11 repelling beads joined by 10 springs into a star with arms of 1, 1, 2, 2, 2 and 2 springs

Classical beads a to k move in three dimensions. Each of the springs ab, bc, cd, ce, cf, ch, cj, fg, hi, jk has the energy r²/2, and each of the 55 pairs of beads adds 1/r, r being their distance. Springs can cross. Enclose the lowest energy E₀.

Bounds are rounded outwards (lower ones down, upper ones up), the best c down, and energies in other dimensions up. Unless stated otherwise, gaps come from the printed bounds.

For any w > 0, 1/r ≥ m(w) − wr²/2 with m = (3/2)w^(1/3), and equality at w = 1/r³. Giving each pair a weight w leaves Σ m(w) plus a quadratic form in the positions, with the matrix Ω = L − L(w), where L is the springs' graph Laplacian and L(w) that of the weights. So Ω ⪰ 0 proves E₀ ≥ Σ m(w).

Equal weights. The degrees are 1, 2, 6, 1, 1, 2, 1, 2, 1, 2, 1, and det(λ − L) = λ(λ − 1)(λ² − 3λ + 1)³(λ³ − 10λ² + 22λ − 11). Its lowest nonzero root, 0.382, must cover the eigenvalue 11w of L(w), so w = 0.03472 (rounded down) and E₀ ≥ 26.91.

Paths. There are 10, 19, 20, 6 pairs at graph distances D = 1, 2, 3, 4. Try w = c/D³. By Cauchy–Schwarz a pair's r² is at most D times the sum of r² along a shortest path, so it loads each spring there by c/D², shared equally among such paths. The loads, divided by c, are
bc cf ch cj: 1 + 6/4 + 8/9 + 3/16 = 3.5764
cd ce: 1 + 5/4 + 4/9 = 2.6944
ab fg hi jk: 1 + 1/4 + 5/9 + 3/16 = 1.9931
Loads up to 1 keep Ω ⪰ 0, so c ≈ 0.2796. The unrounded c gives m ≈ 0.9809, 0.4904, 0.3270, 0.2452 and E₀ ≥ 27.13. Testing Ω directly allows c = 0.4061, for 30.73.

Free weights. E is convex in the Gram matrix of the beads, so its minimum in 10 dimensions is easy to find, and its unrounded distances give the best w, here rounded down.
pairs | D | r | w | m | r in 3D
ab fg hi jk | 1 | 1.234 | 0.532 | 1.2154 | 1.24
bc cf ch cj | 1 | 1.692 | 0.206 | 0.8859 | 1.72
cd ce | 1 | 1.384 | 0.377 | 1.0836 | 1.36
ac cg ci ck | 2 | 2.926 | 0.0399 | 0.5126 | 2.96
bd be df dh dj ef eh ej | 2 | 2.334 | 0.0786 | 0.6425 | 2.19
bf bh bj fh fj hj | 2 | 2.694 | 0.0511 | 0.5566 | 2.43–3.43
de | 2 | 2.132 | 0.103 | 0.7031 | 2.71
ad ae dg di dk eg ei ek | 3 | 3.403 | 0.0253 | 0.4404 | 3.25
af ah aj bg bi bk fi fk gh gj hk ij | 3 | 3.755 | 0.0188 | 0.3989 | 3.42–4.67
ag ai ak gi gk ik | 4 | 4.668 | 0.00983 | 0.3213 | 4.18–5.91
Ω has the diagonal 0.292, 0.895, 4.262, 0.104, 0.104, 0.895, 0.292, 0.895, 0.292, 0.895, 0.292, and exact elimination finds only the positive pivots 0.292, 0.144, 0.557, 0.003, 0.002, 0.566, 0.001, 0.426, 0.001, 0.006. So E₀ ≥ 32.04. Weights of 14 digits (0.01 s) give 32.06, and with the best of 150 descents in 3D,
32.06 ≤ E₀ ≤ 32.40.

Relative to the upper bound, the gap is 17% with equal weights, 16% with paths, 5.2% with the best c and 1.0% with free weights. The relaxed optimum spans 5 dimensions (numerically), with Σx² = 14.5, 14.5, 14.5, 3.23, 2.27 along its principal axes. The trial has Σx² = 23.4, 23.4, 3.68. Of the gap, from unrounded values, under 0.1% is the quadratic form Ω, and the tangents lose over 99.9%, led by the rows of af (32.9%), bf (28.4%) and ag (16.2%). The best energies found in 1D (43.35) and in 2D (33.31) obey the same bound.